Three electrons on a ring with a lattice of two wells

Three electrons (ħ = m = 1) move in the continuum on a ring of circumference 16, with −8 ≤ x ≤ 8, in the potential v(x) = −0.5 cos(πx/4). They have the softened Coulomb repulsion w(r) = 2/√(r² + 0.0625) along the chord r = (16/π)|sin(πΔx/16)|. E is the lowest doublet without flux. What does a flux Φ of half a quantum do?

Bounds, including those on w and one-electron levels, are rounded outwards (lower ones down, upper ones up). Gaps come from the printed numbers.

The lowest one-electron levels are:
Φ | orbital | free wavenumber | energy to first order in v | certified at least
0 | 1 | 0 | 0 + 0 | −0.245
0 | 2, 3 | ±(1/8)π | 0.077 + 0 ± 0.250 | −0.242, 0.192
0 | 4, 5 | ±(1/4)π | 0.308 + 0 ± 0 | 0.243, 0.481
0 | 6, 7 | ±(3/8)π | 0.694 + 0 ± 0 | 0.712, 0.777
½ | 1, 2 | ±(1/16)π | 0.019 + 0 ± 0 | −0.244, −0.244
½ | 3, 4 | ±(3/16)π | 0.173 + 0 ± 0 | 0.214, 0.214
Dropping w gives E ≥ −2 × 0.245 − 0.242 = −0.732, and w ≥ w(16/π) ≥ 0.392 for each of three pairs raises that to 0.444.

A preliminary trial state gives E ≤ 1.43. Bazley's inequality w ≥ P[P(w + c)⁻¹P]⁻¹P − c holds for any projection P and shift c > 0. If P keeps the orbital products with energy under the cutoff 1.43 + 3c, all others stay at or above 1.43, and a finite matrix gives the bound. Projected singly, the pairs in the orbitals (1,1,2), even or odd under exchange, would trade means for harmonic means:
pair | number | ⟨w⟩ | 1/⟨1/(w + 0.15)⟩ − 0.15
(1,1) even | 1 | 1.590 | 0.712
(1,2) odd | 1.5 | 1.602 − 1.191 ≈ 0.411 | 0.409
(1,2) even | 0.5 | 1.602 + 1.191 ≈ 2.793 | 1.747
First order is about −0.732 + 1.590 + 1.5 × 0.411 + 0.5 × 2.793 ≈ 2.871. The cutoff 1.88 keeps 170 doublets and gives 1.424. The best trial state's main configurations in the first eight orbitals have these uncertified weights.
orbitals | energy | in that matrix's lowest state | in the best trial state
(1,2,5) | −0.245 − 0.242 + 0.481 = −0.006 | 0.3738 | 0.3769
(1,1,2) | −2 × 0.245 − 0.242 = −0.732 | 0.3598 | 0.3530
(1,3,4) | −0.245 + 0.192 + 0.243 = 0.190 | 0.1147 | 0.1161
(2,3,3) | −0.242 + 2 × 0.192 = 0.142 | 0.0802 | 0.0808
(2,4,4) | −0.242 + 2 × 0.243 = 0.244 | 0.0391 | 0.0398
(2,2,6) | −2 × 0.242 + 0.712 = 0.228 | 0.0159 | 0.0164
(1,1,6) | −2 × 0.245 + 0.712 = 0.222 | 0.0123 | 0.0127
all others | – | 0.0042 | 0.0043

Rayleigh–Ritz gives upper bounds, and gaps are relative to w's effect, 2.16.
c | cutoff | states | lower | upper | gap | time
0.15 | 1.88 | 170 | 1.4243 | 1.4255 | 0.056% | 40 ms
0.7 | 3.53 | 440 | 1.42453 | 1.42539 | 0.040% | 0.11 s
2 | 7.43 | 1316 | 1.42481 | 1.42522 | 0.019% | 0.95 s
At the fixed cutoff 3.53, c = 0.035 gives 1.42433, c = 0.35 gives 1.42444, c = 0.7 gives 1.42453 and c = 0.77 gives only the omitted states' 3.53 − 3 × 0.77 = 1.22. Altogether 1.42481 ≤ E ≤ 1.42522.

The same method encloses the other states.
state | bound without w | main orbitals and weight | lower | upper | minus E
lowest quartet at Φ = 0 | −0.295 | (1,2,3), 86% | 1.41513 | 1.41542 | [−0.01009, −0.00939]
lowest doublet at Φ = ½ | −0.732 | degenerate | 1.41532 | 1.41577 | [−0.00990, −0.00904]
lowest quartet at Φ = ½ | −0.274 | degenerate | 1.45469 | 1.45503 | [0.02947, 0.03022]
These enclosures do not resolve the ground state's shift. The ground state is a quartet at Φ = 0 and a doublet at Φ = ½.

Other repulsions give:
w | ground state at Φ = 0 | at Φ = ½ | shift
0.2/√(r² + 0.0625) | doublet [−0.3991, −0.3944] | doublet [−0.3961, −0.3914] | [−0.0017, 0.0077]
0.5/√(r² + 0.0625) | doublet [0.0150, 0.0236] | doublet [0.0208, 0.0301] | [−0.0028, 0.0151]
1/√(r² + 0.0625) | doublet [0.5524, 0.5603] | doublet [0.5574, 0.5648] | [−0.0029, 0.0124]
3/√(r² + 0.0625) | quartet [2.20088, 2.20112] | doublet [2.20487, 2.20528] | [0.00375, 0.00440]